Free energy of a mixed-spin Heisenberg cluster of six sites

Quantum spins a, b, c, d, f of size 3/2 and e of size 1 have H = ΣJ S·S′ = a·e + b·e + c·e + d·e + e·f − 2 (b·d + c·d). With ħ and Boltzmann's constant 1, bound F = −T ln Z at T = 5.

Bounds are rounded outwards (lower ones down, upper ones up), and the gaps between them come from the printed numbers.

There are 4⁵ × 3 = 3072 states. With X = S(S + 1) = 15/4 and 2, the means mₙ of Hⁿ over them are m₁ = 0, m₂ = ΣJ²XX′/3 = (5×2×(15/4) + 2×4×(15/4)²)/3 = 50 and, with two triangles, bde and cde, m₃ = (2/3)ΣΠ(JX) − ΣJ³XX′/6 = (2/3)(−2×225/4) − (−375/2)/6 = −175/4. Exact integer traces give the next ones as 51755/8, −240025/16, 37393065/32, −283734115/64.

Adding angular momenta, e·(a + b + c + d + f) ≥ −17/2 and −2 d·(b + c) ≥ −9, so H ≥ −35/2. Likewise e·(a + b + c + d + f) ≤ 15/2 and −2 d·(b + c) ≤ 12, so H ≤ 39/2.

Z/3072 is the mean over the spectrum of φ(x) = exp(−(1/5)x), whose derivatives alternate in sign. A Gauss, Radau or Lobatto rule replaces the spectrum by a few weighted nodes with the same first K moments. It fixes none, one or both of those two ends as nodes, and the others are the roots of an orthogonal polynomial. By Hermite's remainder it overestimates Z if it has a node at −35/2, and otherwise underestimates it.
K = 2: Radau gives (8/57) φ(−35/2) + (49/57) φ(20/7) ≈ 4.6478 + 0.4855, so F ≥ −48.330.
   Radau gives 0.8838 φ(−100/39) + (200/1721) φ(39/2) ≈ 1.4759 + 0.0024, so F ≤ −42.104.
K = 3: Lobatto gives 0.08956 φ(−35/2) + 0.8516 φ(115/233) + 0.05882 φ(39/2) ≈ 2.9658 + 0.7716 + 0.0012, so F ≥ −46.744.
   Gauss, from the roots of 8x² + 7x − 400, gives 0.46912 φ(−7.5221) + 0.5309 φ(6.647) ≈ 2.1118 + 0.1405, so F ≤ −44.210.
K = 4: Radau, from the roots of 7710x² − 37282x − 259705, gives 0.04568 φ(−35/2) + 0.59708 φ(−3.8695) + 0.3572 φ(8.705) ≈ 1.5127 + 1.2946 + 0.0626, so F ≥ −45.422.
   Radau, from the roots of 55570x² + 293924x − 2149525, gives 0.33332 φ(−9.4030) + 0.6412 φ(4.114) + 0.02545 φ(39/2) ≈ 2.1857 + 0.2816 + 0.0005, so F ≤ −44.667.
K = 5: Lobatto, from the roots of x² − 0.7499x − 35.70, gives 0.034307 φ(−35/2) + 0.47814 φ(−5.6118) + 0.4737 φ(6.362) + 0.01384 φ(39/2) ≈ 1.1361 + 1.4689 + 0.1327 + 0.0003, so F ≥ −45.187.
   Gauss, from the roots of x³ + 1.81969x² − 127.795x − 47.2343, gives 0.173375 φ(−12.0773) + 0.6085 φ(−0.3681) + 0.2181 φ(10.63) ≈ 1.9409 + 0.6550 + 0.0260, so F ≤ −44.969.
K = 6: Radau, from the roots of x³ − 5.6054x² − 91.891x + 202.87, gives 0.023010 φ(−35/2) + 0.29094 φ(−8.336) + 0.54142 φ(2.046) + 0.14463 φ(11.90) ≈ 0.762 + 1.541 + 0.360 + 0.013, so F ≥ −45.073.
   Radau, from the roots of x³ + 6.842863x² − 101.2264x − 241.5378, gives 0.1259433 φ(−13.14555) + 0.54785 φ(−2.1689) + 0.31892 φ(8.4716) + 0.007288 φ(39/2) ≈ 1.74575 + 0.84538 + 0.05859 + 0.00015, so F ≤ −45.022.

Twenty traces took 6 s. Gaps are relative to −T ln 3072 − F, which is 4.90 at the last row's midpoint, and K = 11 is skipped.
K | F ≥ | F ≤ | gap
6 | −45.073 | −45.022 | 1.0%
7 | −45.057 | −45.045 | 0.24%
8 | −45.0511 | −45.0490 | 0.043%
9 | −45.05043 | −45.05007 | 0.0073%
10 | −45.050237 | −45.050183 | 0.0011%
12 | −45.05021390 | −45.05021290 | 2.0×10⁻⁵%
For the lower bound at K = 6, the bond-by-bond floor −43/2 gives −45.101.

The susceptibility has χT = tr M²e^(−H/T)/Z, with M = ΣSᶻ. The same rules bound that trace, on the spectrum weighted by M², and it is divided by the opposite bound on Z. The mean of M² over all states is ΣX/3 = 83/12, that of M²H is (2/9)ΣJXX′ = −25/6, and higher powers of H give 1475/4, −40385/48, 1677535/32, −42109355/192. With K = 12:
T | F ≥ | F ≤ | χT ≥ | χT ≤
20 | −161.865 | −161.864 | 7.151 | 7.152
10 | −82.827 | −82.826 | 7.434 | 7.435
5 | −45.051 | −45.050 | 8.108 | 8.109
5/2 | −28.542 | −28.540 | 9.624 | 9.629
5/4 | −22.01 | −21.96 | 11.70 | 12.48